Rabi-coupled bosons on the edge-centred triangular lattice at filling 1/2

Each site of the infinite edge-centred triangular lattice (a B site divides each bond of a triangular lattice of A sites) holds any number of bosons a and b, with n = n_a + n_b. An A site (1/4 of all) has 6 neighbours, and a B site has 2 neighbours.
H = −Σ_⟨ij⟩ K_ij + Σ u_i, with K_ij = a_i†a_j + b_i†b_j + h.c. and u = 3n_a(n_a − 1) + 3n_b(n_b − 1) − (a†b + b†a).
Bound e, the lowest energy per site at mean density ⟨n⟩ = 1/2.

Bounds and percentage ranges are rounded outwards (lower ends down, upper ends up). Gaps and other percentages come from the printed numbers.

Anderson's bound writes H as a sum of overlapping cluster Hamiltonians h, each at least its lowest level. A chemical potential handles the density: replacing u by v = u + 3.6n shifts e by 1.8. Each h conserves N = Σ n, so small N can be diagonalized (levels at or near the minimum are rounded down, to certified floors). For the tail of large N, h is bounded by a sum of one-site floors, since ±K_ij ≤ n_i + n_j, and minimizing over the composition, with a†b + b†a ≤ n, gives u ≥ (3/2)n² − 4n.
A bond, from A to B, has h = −K₁₂ + (1/6)v₁ + ½v₂. For N = 0…5 the lowest levels are 0, −0.2232, −0.218, 0.127, 0.79, 1.807. For whole n the floor is 0.25n² − (16/15)n ≥ n − 64/15 on A and 0.75n² − 1.2n ≥ n − 1.45 on B, so h ≥ N − 343/60, which is at least 0.2833 from N = 6 on. So e ≥ −1.8 + 3/2 × (−0.2232) ≥ −2.135.

Trial states bound e from above. The best Gutzwiller product of one-site states that was found has probabilities P(0), P(1), … ≈ 0.362, 0.446, 0.166, 0.024, 0.002, <0.001, … with |⟨a⟩| = 0.63 and |⟨b⟩| = 0.63 on A, and 0.659, 0.302, 0.037, 0.002, <0.001, … with |⟨a⟩| = 0.43 and |⟨b⟩| = 0.43 on B. From its unrounded amplitudes, on-site energy −0.3098 and hopping −1.63 give e ≤ −1.939. Products of clusters of 2 and 1 sites, holding 1/6 of the bonds, give −1.942.

In the table, a cluster's bonds first have equal weights within a class, each with its share of its ends. Then each u, n and bond gets its own weight. The chemical potential is optimized for every entry. Sectors up to the listed N are certified one by one, on symmetric states, which hold the lowest level by Perron–Frobenius. Gaps from the reweighted bounds to −1.942 are relative to T = 1.63, the size of the hopping energy in the cluster product.
clusters | sites | N ≤ | states in the largest sector | e ≥ (equal) | e ≥ (reweighted) | gap | seconds
bonds | 2 | 18 | 1330 | −2.133 | −2.133 | 12% | 0.2
pairs of adjacent bonds | 3, 3 | 10 | 1547 | −2.087 | −2.071 | 7.9% | 0.5

Once averaged over the lattice's symmetries, a state has the same ⟨n⟩, ⟨u⟩ and ⟨K⟩ throughout each class, and reweighting exploits that. The optimum of the equally weighted pairs of adjacent bonds has these uncertified averages:
part | averages | its best share of the class's u or K
α: 1 A site of degree 2 | ⟨n⟩ = 0.99, ⟨u⟩ = −0.60 | 0.01
β: 2 B sites of degree 1 | ⟨n⟩ = 0.39, ⟨u⟩ = −0.34 | <0.01
2 bonds α–β | ⟨K⟩ = 1.22 | <0.01
γ: 1 B site of degree 2 | ⟨n⟩ = 0.34, ⟨u⟩ = −0.30 | 1.00
δ: 2 A sites of degree 1 | ⟨n⟩ = 0.83, ⟨u⟩ = −0.60 | 0.99
2 bonds γ–δ | ⟨K⟩ = 1.04 | 1.00
After reweighting, and leaving out any cluster whose bonds get almost no weight, ⟨u⟩ = −0.57 on A sites, ⟨u⟩ = −0.34 on B sites and ⟨K⟩ = 1.12 on bonds. Leaving the weights of n, of u or of the bonds unoptimized gives −2.080, −2.079 or −2.079. With all weights free, also making equivalent sites agree on every P(n) up to n = 4 adds nothing visible. Thus −2.071 ≤ e ≤ −1.942, and the Gutzwiller bound is too high by 0.18% to 8.1% of T.

With the hopping scaled by s, using reweighted pairs of adjacent bonds:
s | e ≥ | Gutzwiller e ≤
1/4 | −0.843 | −0.779
1/2 | −1.244 | −1.145
3/4 | −1.655 | −1.536
5/4 | −2.492 | −2.350
3/2 | −2.915 | −2.765
2 | −3.768 | −3.605
As e is concave in s, the true hopping energy at s = 1 is at least (−3.768 + 1.942)/1 = −1.826 and at most (−1.942 + 0.843)/0.75 < −1.465.